Delsarte–Yudin and Cohn–Woo three-point bounds for 15 axes on ℝP⁷ with the logarithmic repulsion −ln r

N = 15 undirected axes in ℝ⁸ act as classical particles. Two at an angle θ have the distance r = sin θ. The energy E sums −ln r over all 105 pairs, and E₀ is its minimum.

Bounds are rounded outwards (lower ones down, upper ones up). The percentages that pairs and triples leave or close come from the printed bounds.

With t = cos²θ, a pair has f(t) = −½ ln(1 − t). The zonal polynomials of ℝP⁷ are P₁ = (8t − 1)/7, P₂ = (40t² − 20t + 1)/21, P₃ = (896t³ − 840t² + 180t − 5)/231, P₄ = (3840t⁴ − 5376t³ + 2240t² − 280t + 5)/429, … By the addition theorem, each structure factor S_k = 1 + (2/15) Σ_pairs P_k(t) is a sum of squares. For h = Σ c_k P_k,
E = 112.5 c₀ − 7.5 h(1) + Σ_pairs (f − h) + 7.5 Σ_(k≥1) c_k S_k,
so E₀ ≥ 112.5 c₀ − 7.5 h(1) if h ≤ f and c₁, c₂, … ≥ 0.

Where should h touch f? The uniform moments are ⟨t^j⟩ = 1/8, 3/80, … If S₁ to S_m vanished, a particle's 14 partners would have Σ t^j = 15⟨t^j⟩ − 1 = 7/8, −7/16, … up to j = m. Rule m, the Gauss or Radau quadrature for these sums, puts w partners at each root t of a polynomial. As f's derivatives are nonnegative, its Hermite interpolant there is an h ≤ f. Each has c_k ≥ 0, and proves E₀ ≥ 7.5 Σ w f. The last column is the rule's own 1 + Σ w P_(m+1)(t), which no real configuration can make negative. All entries are calculated from the unrounded t and w.
m | polynomial | t (w) | f(t) | lower bound | S_(m+1)
1 | 16t − 1 | 1/16 (14) | 0.03227 | 3.3882 | 0.94
At m = 2, the rule has a root outside (0, 1). Rule 1 has S₃ = 1.2, S₄ = 0.84, S₅ = 1.1, S₆ = 0.94, S₇ = 1.0, and nothing negative up to k = 12, so by duality those degrees add nothing.

The tangent at t = 0.06 is, to 6 decimals,
h = 0.030938 + 0.531915(t − 0.06)
= −0.000977 + 0.531915t
= 0.065512 + 0.465426 P₁.
Here f − h = (t − 0.06)² f⁽²⁾(ξ)/2 ≥ 0, h(1) = 0.530938 and E₀ ≥ 3.388.

Rule 1 needs equiangular axes with Σ_z (x·z)(z·y) = (15/8) x·y. Among the 13 triangles on a pair, positive minus negative products of cosines would number (−1/8)/√t = −0.5, so 6.25 would be positive, which isn't an integer. About one particle, each of its partners would see others at azimuthal cosines 0.2 (×6.25), −0.333 (×6.75), so (from the unrounded values) their structure factors on S⁶ would start 0, 0, 1.2, 0.88, 1.07, 1.25.

For three distinct particles x, y, z let u = x·y, v = x·z, p = y·z − uv and q = (1 − u²)(1 − v²). The zonal polynomials of the azimuths about x become Q₀ = 1, Q₁ = p, Q₂ = (7p² − q)/6, Q₃ = (3p³ − pq)/2, Q₄ = (33p⁴ − 18p²q + q²)/16, Q₅ = (143p⁵ − 110p³q + 15pq²)/48, … Averaged over triples, for i, j of the parity of k, M_k[i, j] = 13⟨u^i v^j Q_k⟩ + ⟨u^(i+j) (1 − u²)^k⟩ is positive semidefinite, by the same addition theorem, and the Gram determinant requires q ≥ p². A semidefinite program adds this up to total degree D, and interval arithmetic verifies its bound (D = 20 lost precision and is left out).
D | moments | nearest shells t (w) with w > 0.06, uncertified | lower bound | seconds
8 | 14 | 0.06 (14) | no gain | 0.2
12 | 33 | 0.06 (14) | no gain | 0.4
16 | 63 | 0.06 (14) | no gain | 1.2

The best of 1000 numerical descents has, numerically, 5 kinds of site (6 + 3 + 3 + 2 + 1), with t from 0.021 to 0.118. Its verified energy gives 3.3882 ≤ E₀ ≤ 3.4112. Random positions average 8.030, so the correlation energy (the amount that the upper bound saves) is 4.619. Pairs alone leave 0.50% of the correlation energy. Triples close 0% of that at D = 8, 0% at D = 12 and 0% at D = 16, leaving 0.50%.